Heat-bath dynamics of sequences of 4 letters with forbidden neighbours

Each site of an infinite chain holds one of a, b, c, d. There may be no string ad, bb, cc or da. A configuration's weight has a factor 2 for each a and 2 for each b. At rate 1 each site is redrawn given all the others. Bound the generator's gap Δ in equilibrium.

All bounds are rounded outwards (lower ones down, upper ones up). The percentage width comes from the printed bounds, as does the percentage after “at least”, which is rounded down.

Minus the generator is H = Σhᵢ, with projectors hᵢ = 1 − (conditional average over site i). In each context, with a dot for that site, the odds of a:b:c:d are
2:2:1:0 in a·a
2:0:1:0 in a·b b·a
1:1:0:0 in a·c c·a
0:2:1:0 in a·d d·a
2:0:1:1 in b·b
2:0:0:1 in b·c c·b
0:0:1:1 in b·d d·b
2:2:0:1 in c·c
0:2:0:1 in c·d d·c
0:2:1:1 in d·d
The moves connect all fillings of 2 or more sites, so only constants are invariant.

Path coupling gives Δ ≥ κ if a one-site difference between two copies always heals faster, by κ, than it spreads. The same update rule extends to forbidden configurations, so the copies may pass through those. The difference heals at rate 1, and spreads at the total variation by which it shifts a neighbour's law. When the site beyond is a, b, c, d, that is:
difference | either side | worst total
a/b | 2/5, 1/4, 1/2, 2/3 | 4/3
a/c | 1/5, 1/3, 1/5, 1/3 | 2/3
a/d | 2/5, 2/3, 1/2, 1/4 | 4/3
b/c | 1/2, 1/4, 2/5, 2/3 | 4/3
b/d | 2/3, 1/2, 2/3, 1/2 | 4/3
c/d | 1/2, 2/3, 2/5, 1/4 | 4/3
So κ = 1 − 4/3 = −1/3, which fails.

On 2 free sites (in parentheses) between fixed ones, the slowest blocks of H are
a(ab,ac,bc,bd,cb,cd)d (and 1 more with this spectrum): [[4,−2,0,0,−2,0], [−4,7,−3,0,0,0], [0,−3,6,−3,0,0], [0,0,−3,5,0,−2], [−4,0,0,0,6,−2], [0,0,0,−4,−4,8]]/6, characteristic polynomial x(x − 2)(324x⁴ − 1296x³ + 1773x² − 954x + 169), eigenvalues 0, 0.363, 0.651, 1.35, 1.64, …
c(ab,ac,bc,bd,db,dc,dd)d (and 1 more with this spectrum): [[40,−20,0,0,−20,0,0], [−40,76,−24,0,0,−12,0], [0,−24,66,−30,0,−12,0], [0,0,−30,50,0,0,−20], [−40,0,0,0,70,−15,−15], [0,−24,−24,0,−30,93,−15], [0,0,0,−40,−30,−15,85]]/60, characteristic polynomial x(x − 2)²(270x⁴ − 1080x³ + 1509x² − 858x + 161), eigenvalues 0, 0.374, 0.863, 1.14, 1.63, …

A short certificate, checked exactly, is M = 0.5{h₁,h₂} + 0.5{h₂,h₃} + {h₁,h₃} + ΣᵢΣ_P aᵢ(P) Pᵢ ≥ 0, where h = ΣP, with one projector P for each context:
context | a₁, a₂, a₃ | 1 − Σa
a·a | 0.2, 0.44, 0.17 | 0.19
a·b | 0, 0.6, 0.21 | 0.19
a·c, b·c, c·b, c·c | 0.2, 0.4, 0.21 | 0.19
a·d | 0, 0.5, 0.31 | 0.19
b·a | 0.2, 0.6, 0.01 | 0.19
b·b | 0.15, 0.5, 0.16 | 0.19
b·d | 0.1, 0.4, 0.31 | 0.19
c·a | 0.2, 0.42, 0.19 | 0.19
c·d | 0.12, 0.4, 0.29 | 0.19
d·a | 0.23, 0.5, 0.08 | 0.19
d·b, d·c | 0.3, 0.4, 0.11 | 0.19
d·d | 0.25, 0.3, 0.26 | 0.19
The anticommutators have total weight 1 at each distance up to 2, as in H², and farther terms commute and have products ≥ 0. So the translates of M add up to at most H² − 0.19H, and Δ ≥ 0.19.

The transfer matrix on a, b, c, d is [[2,2,1,0], [2,0,1,1], [2,2,0,1], [0,2,1,1]]. From x⁴ − 3x³ − 9x² + 6x + 12 = 0 its top eigenvalue is 4.559, with left vector (1, 0.8047, 0.4747, 0.3595) and right (1, 0.8047, 0.9495, 0.7190). Unrounded, these give P(aa) = 0.186, P(ab) = 0.150, P(ac) = 0.088, P(ba) = 0.150, P(bc) = 0.071, P(bd) = 0.054, P(ca) = 0.088, P(cb) = 0.071, P(cd) = 0.032, P(db) = 0.054, P(dc) = 0.032, P(dd) = 0.024.

Upper bounds. A test function Σₓe^(ikx)uₓ gives Δ ≤ f/S, its Dirichlet form over its variance, per site. Below, [w] is 1 where the string w occurs and 0 elsewhere. For u = [b] at k = π, f sums probability × rate × |change|² over one direction of each move that contributes: a(b→a)a 0.0817 × 2/5 × 1; a(b→a)c 0.0388 × 1/2 × 1; a(c→b)a 0.0408 × 2/5 × 1; a(c→b)d 0.0147 × 2/3 × 1; c(b→a)a 0.0388 × 1/2 × 1; c(b→a)c 0.0184 × 2/5 × 1; c(d→b)c 0.00920 × 2/5 × 1; c(d→b)d 0.00697 × 2/3 × 1; d(c→b)a 0.0147 × 2/3 × 1; d(c→b)d 0.00528 × 1/2 × 1; d(d→b)c 0.00697 × 2/3 × 1; d(d→b)d 0.00528 × 1/2 × 1. S is the Fourier sum of the covariances at all distances, and both come from unrounded values. The best few distinct bounds from each length of string, with k the best multiple of π/2 or π/3 for each u:
u | mean | covariance at distance 0, 1, … | k | S | f | Δ ≤
[b] | 0.275 | 0.199, −0.0755, 0.0303 | π | 0.450 | 0.133 | 0.296
[a] − [b] | 0.150 | 0.677, −0.136, 0.0904 | π | 1.218 | 0.4804 | 0.395
[b] − [c] | 0.0835 | 0.459, −0.149, 0.0512 | π | 0.919 | 0.342 | 0.373
[b] − [d] | 0.165 | 0.357, −0.111, 0.0524 | π | 0.745 | 0.237 | 0.319
[ab] | 0.150 | 0.127, −0.0224, 0.00639 | π | 0.196 | 0.137 | 0.699
[bd] | 0.0539 | 0.0510, −0.00290, 0.00228 | π | 0.0636 | 0.0558 | 0.878
Optimizing u on 2, 3, 4, 5 sites (8, 24, 72, 216 parameters, 0.2 s) gives Δ ≤ 0.286, 0.2669, 0.26630, 0.26625 at k = π.

Lower bounds. Let εₘ be the least nonzero level of m consecutive terms with the worst fixed boundary. Terms more than 1 apart commute, so their products are ≥ 0, and ‖h‖ ≤ 1. Squaring the block and adding its translates, as Knabe did, then gives Δ ≥ (mεₘ − 1)/(m − 1). Gosset and Mozgunov's weights j(m + 1 − j) on the terms give (35/32)(ε₅ − 1/7) at m = 5. More flexibly, a semidefinite program makes Σᵢⱼhᵢhⱼ/(m − |i − j|) − γΣhᵢ/m + Y⊗1 − 1⊗Y ≥ 0 on the block, where Y acts on the excited states of m − 1 terms, within each class of strings that they connect. Over all translates Y cancels and only distant products are missing, so H² ≥ γH and Δ ≥ γ.
m | largest matrix | εₘ ≥ | that boundary | Knabe | Gosset–Mozgunov | unknowns in Y | γ | seconds
2 | 7 | 0.3626 | a…d | none | none | 24 | fails (≈ −0.19) | 0.04
3 | 21 | 0.3137 | d…d | none | 0.0190 | 312 | 0.235 | 0.2
4 | 61 | 0.2943 | d…d | 0.0590 | 0.112 | 3120 | 0.26564 | 9
5 | 183 | 0.2814 | d…d | 0.101 | 0.151 | – | not run | 0.4

What mattered at m = 3. Each version of that inequality is limited by a worst block state (uncertified), whose products at distance 0, 1, … add up to about the best γ, in units of its energy. With Y = 0 it has 22.4, 55.2, 22.4% of its energy on successive terms, whereas Y forces equal shares.
version | % of its energy in the leading contexts | products by distance | γ
Y = 0 | d·d: 36, c·c: 22, c·d: 12, d·c: 12, the rest: 18 | 1.0000, −1.0486, 0.0952 | 0.0466
no products beyond distance 1 | a·a: 13.9, a·c: 12.7, c·a: 12.7, c·c: 11.8, the rest: 48.9 | 1.000, −1.031 | none
full | a·a: 30, a·c: 14, c·a: 14, c·c: 10, the rest: 32 | 1.000, −0.810, 0.045 | 0.235

So 0.26564 ≤ Δ ≤ 0.26625, a width of 0.23% of the upper bound. The level ε₅ exceeds Δ by at least 5.6%.